Glauber dynamics of a lattice gas on the stack of honeycomb layers

Every site of the stack of honeycomb layers (each site has 3 in-plane bonds and 2 interlayer bonds) has a particle (●) or none (○). A configuration's weight has a factor 1/4 per in-plane bond with both ends occupied and 3/2 per interlayer bond with both ends occupied. At rate 1 each site is redrawn given the rest. Bound the generator's least nonzero decay rate Δ, for all large periodic systems whose sides are multiples of 6 cells.

All bounds and ranges are rounded outwards (lower limits down, upper ones up). The percentage width comes from the printed bounds.

Dobrushin's bound. A one-site difference between two coupled copies heals at rate 1. It spreads to a neighbour no faster than its influence, the total variation by which it changes that neighbour's law. So Δ ≥ 1 − Σ influence. Throughout, outside neighbours are treated as independent, even if shared or adjacent, which only adds cases. A site's law, as one neighbour (the partner) changes, with one row for each value of its odds:
other neighbours | odds ●:○ without the partner | P(●) if the partner is ●, ○ | influence (decimals rounded up)
in-plane bond (largest only):
in-plane ●●, interlayer ●● | 9:64 | 9/265, 9/73 | 0.0894
in-plane ●●, interlayer ●○ | 3:32 | 3/131, 3/35 | 288/4585
in-plane ●○, interlayer ●● | 9:16 | 9/73, 9/25 | 432/1825
in-plane ●○, interlayer ●○ | 3:8 | 3/35, 3/11 | 72/385
in-plane ●○, interlayer ○○ | 1:4 | 1/17, 1/5 | 12/85
in-plane ○○, interlayer ●● | 9:4 | 9/25, 9/13 | 108/325
in-plane ○○, interlayer ●○ | 3:2 | 3/11, 3/5 | 18/55
in-plane ○○, interlayer ○○ | 1:1 | 1/5, 1/2 | 3/10
interlayer bond:
in-plane ●●●, interlayer ● | 3:128 | 9/265, 3/131 | 384/34715
in-plane ●●●, interlayer ○ | 1:64 | 3/131, 1/65 | 64/8515
in-plane ●●○, interlayer ● | 3:32 | 9/73, 3/35 | 96/2555
in-plane ●●○, interlayer ○ | 1:16 | 3/35, 1/17 | 16/595
in-plane ●○○, interlayer ● | 3:8 | 9/25, 3/11 | 24/275
in-plane ●○○, interlayer ○ | 1:4 | 3/11, 1/5 | 4/55
in-plane ○○○, interlayer ● | 3:2 | 9/13, 3/5 | 6/65
in-plane ○○○, interlayer ○ | 1:1 | 3/5, 1/2 | 1/10
Here 1 − (3·108/325 + 2·0.1) is about −0.20, so it fails.

Pairs. Minus the generator is a sum H of projectors hₓ = 1 − (conditional average over site x), which commute unless adjacent, so H² ≥ H + Σ{h,h′} over bonds. Also {h,h′} ≥ −c(h + h′), with c the two sites' maximal correlation given the rest. The largest distinct values:
bond | their odds without each other | joint weights | c²
in-plane | 9:4, 9:4 | [[81,144], [144,64]] | 15552²/(225·208·225·208) = 11664/105625
interlayer | 1:1, 1:1 | [[3,2], [2,2]] | 2²/(5·4·5·4) = 1/100
So the largest c on each bond equals the largest influence, and this gains nothing on Dobrushin.

The coefficient of h may depend on the other sites, which h leaves alone. An exact check shows {h,h′} + ah + a′h′ ≥ 0 with these a, listed by the site's odds without its partner, for partner ●, ○:
interlayer bond: 3:128 → −0.066, 0.198; 1:64 → −0.063, 0.178; 3:32 → 0.008, 0.074; 3:8 → 0.057, 0.104; 3:2 → 0.071, 0.133; 1:16 → −0.019, 0.111; 1:4 → 0.045, 0.084; 1:1 → 0.073, 0.135
in-plane bond: 9:64 → 0.354, 0.08; 3:32 → 0.264, 0.058; 9:16 → 0.416, 0.21; 9:4 → 0.393, 0.262; 1:16 → 0.191, 0.042; 3:8 → 0.407, 0.162; 3:2 → 0.456, 0.241; 1:4 → 0.332, 0.128; 1:1 → 0.504, 0.219
Over its bonds, a site's a add up, for example, to −2·0.066 + 3·0.354 = 0.93 amid in-plane ●●●, interlayer ●●; 2·0.008 + 0.08 + 2·0.416 = 0.928 amid in-plane ●●○, interlayer ●●; 0.074 − 0.019 + 0.058 + 2·0.407 = 0.927 amid in-plane ●●○, interlayer ●○; 2·0.057 + 2·0.21 + 0.393 = 0.927 amid in-plane ●○○, interlayer ●●; 0.104 + 0.045 + 2·0.162 + 0.456 = 0.929 amid in-plane ●○○, interlayer ●○; 2·0.084 + 2·0.128 + 0.504 = 0.928 amid in-plane ●○○, interlayer ○○; 0.133 + 0.073 + 3·0.241 = 0.929 amid in-plane ○○○, interlayer ●○; 2·0.135 + 3·0.219 = 0.927 amid in-plane ○○○, interlayer ○○. The largest possible sum is 0.93, so Δ ≥ 0.07.

Clusters. A semidefinite program shares the products in H² among the bonds and the connected sets of k sites, so that each set's Σb{h,h′} + Σah is ≥ 0 for every boundary. Then Δ ≥ 1 − Σa, summed over the sets that contain a site.
k | shapes | boundary cases | Δ ≥ (each a constant) | Δ ≥ (each a depends on the neighbours) | unknowns in the latter | seconds
2 | 2 | 81 | fails (≈ −0.20) | 0.0748 | 34 | 0.05
3 | 3 | 927 | fails (≈ −0.11) | 0.103 | 163 | 2
Without the positive products of non-neighbours, k = 3 gives 0.0860.

Upper bound. Δ ≤ ⟨H²⟩/⟨H⟩ for any test function. Take Σεₓuₓ, with u = 1, 0 on ●, ○ and ε changing sign across in-plane bonds only. With dₓ = hₓuₓ, the ratio is 1 + 2Σ_bonds Re(ε*ε′)⟨dd′⟩/Σ_sites |ε|²⟨d²⟩. Each average lies between its extremes over all boundary conditions of a surrounding patch:
patch | ⟨d²⟩ | ⟨dd′⟩ in-plane | ⟨dd′⟩ interlayer | Δ ≤
10 sites (0.03 s) | 0.091 to 0.237 | 0.0142 to 0.0651 | −0.023 to −0.0038 | 0.789
14 sites (0.06 s) | 0.104 to 0.228 | 0.0171 to 0.0649 | −0.0225 to −0.0045 | 0.736
20 sites (0.8 s) | 0.108 to 0.216 | 0.0208 to 0.0622 | −0.0209 to −0.0052 | 0.663
Per cell, the last is 1 + (−6·0.0208 − 4·0.0052)/(2·0.216). So 0.103 ≤ Δ ≤ 0.663, a width of 84% of the upper bound.